The best order of 4 unequal ions in a linear harmonic trap

4 classical particles move on the x axis: 1 of kind A (charge q = 1, trap energy 0.5x² − 0.5x), 2 of kind B (charge q = 3, trap energy 1.5x² − 0.3x) and 1 of kind C (charge q = 4, trap energy 2x² − 0.8x). A pair at distance r adds qq′/r. Find the order in the ground state, and enclose its energy E₀.

Bounds, including the cost of other orders, are rounded outwards (lower ones down, upper ones up), and the closest rival's energy down and its slack up. Percentages come from the printed bounds.

In a fixed order each pair energy is convex in x′ − x, so it lies above its tangent at trial positions, a constant force qq′/r². The particles then decouple. With G the net force on one from the others and the linear term, minimizing kx²/2 − Gx, where k = q, gives E ≥ E_trial − Σ (kx − G)²/(2k) for that whole order. Take BBCA at −1.8, −0.3, 1.3, 2.8. For each later particle, a row gives the distance, the pair energy and the force on that particle.
B₁ | 1.5, 6, 4 | 3.1, 3.871, 1.249 | 4.6, 0.652, 0.142
B₂ | 1.6, 7.5, 4.688 | 3.1, 0.968, 0.312
C₃ | 1.5, 2.667, 1.778
particle | G | kx | slack
B₁ | −5.091 | −5.4 | 0.016
B₂ | −0.7 | −0.9 | 0.0067
C₃ | 4.959 | 5.2 | 0.0073
A₄ | 2.732 | 2.8 | 0.0023
The rows' pair energies sum to 10.523 + 8.468 + 2.667, and the trap adds 10.485. The minimum for BBCA is therefore in [32.110, 32.143].

trial for BBCA | lower | upper | gap/E₀
equal spacing 1.5 from −1.75, matched to the equilibrium | 32.02 | 32.16 | 0.44%
equilibrium rounded to 0.1 | 32.110 | 32.143 | 0.10%
equilibrium rounded to 0.01 | 32.12986 | 32.13069 | 0.0026%
equilibrium rounded to 0.001 | 32.1305067 | 32.1305097 | 9.3×10⁻⁶%

The closest rival, BCBA, taken at −1.7, −0.1, 1.5, 2.8, has the unbalanced forces −0.315, 0.724, −0.409, 0.099, so it can't go below its energy less its slack, 32.556 − 0.115 = 32.441. Certifying all 12 orders at their equilibria, in interval arithmetic, took under 0.01 s.
rank | order | spacings | E, at least
1 | BBCA | 1.48, 1.57, 1.49 | 32.1305091
2 | BCBA | 1.65, 1.55, 1.33 | 32.537
3 | CBBA | 1.55, 1.40, 1.32 | 33.39
4 | BBAC | 1.46, 1.03, 1.13 | 33.42
5 | BCAB | 1.64, 1.15, 1.03 | 33.69
6 | BABC | 1.07, 0.97, 1.56 | 34.00
7 | ABBC | 1.18, 1.39, 1.58 | 34.17
8 | BACB | 1.10, 1.11, 1.59 | 34.18
9 | ABCB | 1.18, 1.55, 1.60 | 34.40
10 | CBAB | 1.54, 1.02, 1.01 | 34.57
11 | ACBB | 1.34, 1.50, 1.45 | 35.03
12 | CABB | 1.15, 0.95, 1.43 | 35.16
The first equilibrium's energy is at most 32.1305092. So 32.1305091 ≤ E₀ ≤ 32.1305092, and the ground state is BBCA. Any other order costs at least 0.40 more, about 1.2% of E₀.